Weighted Anderson clusters for a spin-½ Heisenberg strip with four sites, one triangle and one pendant spin per cell

Each cell n ∈ ℤ has spins aₙ, bₙ, cₙ and dₙ of length ½ (ħ = 1), and

H = Σₙ [aₙ·bₙ + aₙ·cₙ + bₙ·cₙ + cₙ·dₙ + cₙ·cₙ₊₁].

Bound the ground-state energy per cell, e, by sharing each coupling among its copies in a finite cluster, equally and then optimally.

Gaps come from the printed, rounded bounds.

If the translates of K add up to H, then e is at least K's lowest level. All bounds are verified and rounded outwards. On the consecutive sites c₁, d₁, a₂, b₂, c₂ (written c₁…c₂), equal shares give

K = a₂·b₂ + a₂·c₂ + b₂·c₂ + c₁·d₁ + c₁·c₂.

The sectors of K begin at −1.75 for total spin ½ (5 multiplets), −0.835 for 3/2 (4) and 1.25 for 5/2 (1). So e ≥ −1.75.

On c₁…c₃, equal shares give

K = (1/2) (a₂·b₂ + a₃·b₃ + a₂·c₂ + a₃·c₃ + b₂·c₂ + b₃·c₃ + c₁·d₁ + c₂·d₂ + c₁·c₂ + c₂·c₃).

The sectors of K begin at −1.6773 for total spin ½ (42 multiplets), −1.421 for 3/2 (48), −1.013 for 5/2 (27), −0.297 for 7/2 (8) and 1.25 for 9/2 (1). So e ≥ −1.678.

The lowest multiplet has ⟨c₁·d₁⟩ = −0.69 and ⟨c₂·d₂⟩ = −0.47; ⟨c₁·c₂⟩ = −0.22 and ⟨c₂·c₃⟩ = −0.47. To first order, moving part of a positive coupling to a copy with a higher mean raises the level. Optimizing and rounding gives

K = 0.5 a₂·b₂ + 0.5 a₃·b₃ + 0.8 a₂·c₂ + 0.2 a₃·c₃ + 0.8 b₂·c₂ + 0.2 b₃·c₃ + 0.1 c₁·d₁ + 0.9 c₂·d₂ + 0.5 c₁·c₂ + 0.5 c₂·c₃.

The sectors of K begin at −1.6344 for total spin ½, −1.557 for 3/2, −1.474 for 5/2, −0.878 for 7/2 and 1.25 for 9/2. So e ≥ −1.635. This cluster's −1.634 in the table below uses the shares before rounding.

Matrix-product states of bond dimension χ give e ≤ −1.49999 (χ = 2), −1.559 (χ = 4) and −1.609 (χ = 8 to 48). For 13 of the 30 clusters tried, picked by their results, the table has the lower bound with equal shares, that level's total spin, and the bound with optimized shares. A gap is the distance to −1.609 as a fraction of |e| ≈ 1.609.

cluster | spins | states | equal shares | total spin | gap | optimized | gap | time
c₁…c₂ | 5 | 32 | −1.75 | ½ | 8.8% | −1.75 | 8.8% | 0.02 s
c₁…d₂ | 6 | 64 | −1.75 | 0 | 8.8% | −1.75 | 8.8% | 0.01 s
a₁…c₂ | 7 | 128 | −1.75 | ½ | 8.8% | −1.75 | 8.8% | 0.02 s
a₁…d₂ | 8 | 256 | −1.75 | 0 | 8.8% | −1.75 | 8.8% | 0.02 s
c₁…c₃ | 9 | 512 | −1.678 | ½ | 4.3% | −1.634 | 1.6% | 0.04 s
a₁…b₃ | 10 | 1024 | −1.75001 | 0 | 8.8% | −1.75001 | 8.8% | 0.03 s
b₁…c₃ | 10 | 1024 | −1.787 | 0 | 11% | −1.634 | 1.6% | 0.2 s
c₁…d₃ | 10 | 1024 | −1.671 | 0 | 3.9% | −1.634 | 1.6% | 0.09 s
d₁…a₄ | 10 | 1024 | −1.75001 | degenerate | 8.8% | −1.75001 | 8.8% | 0.04 s
c₁…a₄ | 11 | 2048 | −1.671 | ½ | 3.9% | −1.634 | 1.6% | 0.2 s
a₁…d₃ | 12 | 4096 | −1.671 | 0 | 3.9% | −1.634 | 1.6% | 0.5 s
c₁…c₄ | 13 | 8192 | −1.656 | ½ | 2.9% | −1.622 | 0.81% | 0.2 s
c₁…d₄ | 14 | 16384 | −1.650 | 0 | 2.5% | −1.622 | 0.81% | 2 s

So −1.622 ≤ e ≤ −1.609. The lower bound comes from the row c₁…d₄, whose shares are listed below. Optimized, c₁…c₃ already beats the −1.650 of 14 spins with equal shares. The cluster a₁…b₃, which cuts c₀·c₁ on the left and a₃·c₃, b₃·c₃, c₂·c₃ on the right, leaves an optimized gap of 0.14101, which is 5.6 times the 0.025 of c₁…d₃, which cuts a₁·c₁, b₁·c₁, c₀·c₁ on the left and c₃·c₄ on the right.

On c₁…d₄, the rounded shares below, listed from left to right, prove e ≥ −1.622. At the optimum, some state of the lowest level gives all copies of a term one mean. The means are uncertified.

term | copies' means at equal shares | new shares | common mean at the optimum | trial state
aₙ·bₙ | −0.75, −0.75, −0.75 | 0.48, 0.36, 0.16 | −0.750 | −0.750
aₙ·cₙ | 0.00, 0.00, 0.00 | 0.75, 0.57, −0.32 | 0.0001 | 0.000
bₙ·cₙ | 0.00, 0.00, 0.00 | 0.75, 0.57, −0.32 | −0.0001 | 0.000
cₙ·dₙ | −0.64, −0.56, −0.56, −0.64 | 0.03, 0.47, 0.47, 0.03 | −0.610 | −0.637
cₙ·cₙ₊₁ | −0.31, −0.27, −0.31 | 0.26, 0.49, 0.25 | −0.261 | −0.222

Periodic rings have the uncertified energies per cell −1.5833 for 3 cells (above [−1.622, −1.609]) and −1.6168 for 4 (inside).

With coupling J on cₙ·cₙ₊₁, the cluster c₁…c₃ has these rounded best shares. The upper bounds use χ ≤ 16.

J | equal-share bound | shares of aₙ·bₙ | aₙ·cₙ | bₙ·cₙ | cₙ·dₙ | cₙ·cₙ₊₁ | e ≥ | e ≤
0.25 | −1.5098 | 0.5, 0.5 | 0.85, 0.15 | 0.85, 0.15 | 0.05, 0.95 | 0.15, 0.1 | −1.50683 | −1.50621
0.5 | −1.543 | 0.5, 0.5 | 0.9, 0.1 | 0.9, 0.1 | 0.1, 0.9 | 0.3, 0.2 | −1.5302 | −1.5260
1.5 | −1.874 | 0.75, 0.25 | 1, 0 | 1, 0 | 0, 1 | 0.75, 0.75 | −1.804 | −1.742
2 | −2.096 | 0.5, 0.5 | 1, 0 | 1, 0 | 0, 1 | 1, 1 | −2 | −1.907